Barta and Temple with polynomials for a quadratic potential in a disc

(a) A particle in the unit disc, with ψ = 0 on the boundary, has H = −∇² + V with V = 2r² (ħ²/2m = 1). E₀ is its lowest energy. Enclose E₀.
(b) As in (a), with V = 4r².

Bounds are rounded outwards (lower ones down, upper ones up), the second level without V is rounded down, and energy variances are rounded up. Gaps and percentages come from the rounded numbers as printed.

(a) The ground state has no node, so work among radial states. Here ∇²ψ = ψ″ + ψ′/r, with weight r.

If ψ > 0 inside, Barta's inequality gives E₀ ≥ inf U, where U = Hψ/ψ.

For ψ = (1 − r²)(1 − r²/3) = 1 − 4r²/3 + r⁴/3, Hψ = 16/3 − 10r²/3 − 8r⁴/3 + 2r⁶/3, and
  (3 − r²)(U − 16/3) = 34r²/3 − 2r⁴ = r²(34/3 − 2r²) ≥ 0
so E₀ ≥ 16/3 > 5.3333.

For ψ = (1 − r²)(1 − 27r²/50 + 61r⁴/400) = 1 − 77r²/50 + 277r⁴/400 − 61r⁶/400, Hψ = 154/25 − 227r²/25 + 241r⁴/100 + 277r⁶/200 − 61r⁸/200, and
  (1 − r)(1 + r)(400 − 216r² + 61r⁴)(U − 154/25) = 4064r²/25 − 18558r⁴/25 + 23244r⁶/25 − 122r⁸ = r²(r² − 1/2)²(7394/25 − 122r²) + 512r²(r² − 2/5)² + r²(67/10 − 323r²/50) ≥ 0
so E₀ ≥ 154/25 = 6.16.

Without V the second level of this sector is j² > 30, with j the second zero of the Bessel function of order 0. As
  V = 2r² ≥ 0
H's second level is E₁ ≥ 30 = ρ. If E₁ ≥ ρ, then (H − E₀)(H − ρ) ≥ 0, so a state of mean energy η < ρ and variance σ² gives Temple's bounds η − σ²/(ρ − η) ≤ E₀ ≤ η.

For ψ = 1 − 8r²/5 + 4r⁴/5 − r⁶/5, (H − 6)ψ = 2/5 − 6r²/5 − 4r⁴/5 + 14r⁶/5 − 2r⁸/5. Averaging over the normalized measure, ⟨rⁿ⟩ = 2/(n + 2). Then
  ‖ψ‖² = ⟨1 − 16r²/5 + 104r⁴/25 − 74r⁶/25 + 32r⁸/25 − 8r¹⁰/25 + r¹²/25⟩ = 1 − 8/5 + 104/75 − 37/50 + 32/125 − 4/75 + 1/175 = 1339/5250
  (ψ, (H − 6)ψ) = ⟨2/5 − 46r²/25 + 36r⁴/25 + 76r⁶/25 − 132r⁸/25 + 76r¹⁰/25 − 22r¹²/25 + 2r¹⁴/25⟩ = 2/5 − 23/25 + 12/25 + 19/25 − 132/125 + 38/75 − 22/175 + 1/100 = 577/10500
  ‖(H − 6)ψ‖² = ⟨4/25 − 24r²/25 + 4r⁴/5 + 104r⁶/25 − 32r⁸/5 − 88r¹⁰/25 + 212r¹²/25 − 56r¹⁴/25 + 4r¹⁶/25⟩ = 4/25 − 12/25 + 4/15 + 26/25 − 32/25 − 44/75 + 212/175 − 7/25 + 4/225 = 109/1575
so η = 6 + (577/10500)/(1339/5250) = 16645/2678 and σ² = (109/1575)/(1339/5250) − (577/2678)² < 0.225. Thus E₀ ≥ 16645/2678 − 0.225/(30 − 16645/2678) > 6.2059.

So 6.2059 ≤ E₀ ≤ 6.2155, a gap of 0.17% of the kinetic energy (5.79). Numerically (uncertified) E₀ ≈ 6.21435. On the same scale the lower bounds 5.3333, 6.1600 and 6.2059 miss it by 15%, 0.94% and 0.15%, and the upper by 0.020%.

(b) For ψ = (1 − r²)(1 − r²/3) = 1 − 4r²/3 + r⁴/3, Hψ = 16/3 − 4r²/3 − 16r⁴/3 + 4r⁶/3, and
  (3 − r²)(U − 16/3) = 52r²/3 − 4r⁴ = r²(52/3 − 4r²) ≥ 0
so E₀ ≥ 16/3 > 5.3333.

For ψ = (1 − r²)(1 − 19r²/30 + 13r⁴/60) = 1 − 49r²/30 + 17r⁴/20 − 13r⁶/60, Hψ = 98/15 − 48r²/5 + 19r⁴/15 + 17r⁶/5 − 13r⁸/15, and
  (1 − r)(1 + r)(60 − 38r² + 13r⁴)(U − 163/25) = 4/5 + 1574r²/25 − 6413r⁴/25 + 7219r⁶/25 − 52r⁸ = r²(r² − 1/2)²(3112/15 − 52r²) + (2197/75)r²(r² − 8/13)² + 4/5 ≥ 0
so E₀ ≥ 163/25 = 6.52.

As
  V = 4r² ≥ 0
H's second level is E₁ ≥ 30 = ρ.

For ψ = 1 − 3r²/2 + 7r⁴/12 − r⁶/12, (H − 7)ψ = −1 + 31r²/6 − 85r⁴/12 + 35r⁶/12 − r⁸/3. Averaging over the normalized measure, ⟨rⁿ⟩ = 2/(n + 2). Then
  ‖ψ‖² = ⟨1 − 3r² + 41r⁴/12 − 23r⁶/12 + 85r⁸/144 − 7r¹⁰/72 + r¹²/144⟩ = 1 − 3/2 + 41/36 − 23/48 + 17/144 − 7/432 + 1/1008 = 397/1512
  (ψ, (H − 7)ψ) = ⟨−1 + 20r²/3 − 185r⁴/12 + 599r⁶/36 − 445r⁸/48 + 67r¹⁰/24 − 7r¹²/16 + r¹⁴/36⟩ = −1 + 10/3 − 185/36 + 599/144 − 89/48 + 67/144 − 1/16 + 1/288 = −3/32
  ‖(H − 7)ψ‖² = ⟨1 − 31r²/3 + 1471r⁴/36 − 2845r⁶/36 + 3887r⁸/48 − 3223r¹⁰/72 + 635r¹²/48 − 35r¹⁴/18 + r¹⁶/9⟩ = 1 − 31/6 + 1471/108 − 2845/144 + 3887/240 − 3223/432 + 635/336 − 35/144 + 1/81 = 4133/45360
so η = 7 + (−3/32)/(397/1512) = 10549/1588 and σ² = (4133/45360)/(397/1512) − (567/1588)² < 0.22. Thus E₀ ≥ 10549/1588 − 0.22/(30 − 10549/1588) > 6.6335.

So 6.6335 ≤ E₀ ≤ 6.6430, a gap of 0.16% of the kinetic energy (5.80). Numerically (uncertified) E₀ ≈ 6.63583. On the same scale the lower bounds 5.3333, 6.5200 and 6.6335 miss it by 22%, 2.0% and 0.040%, and the upper by 0.12%.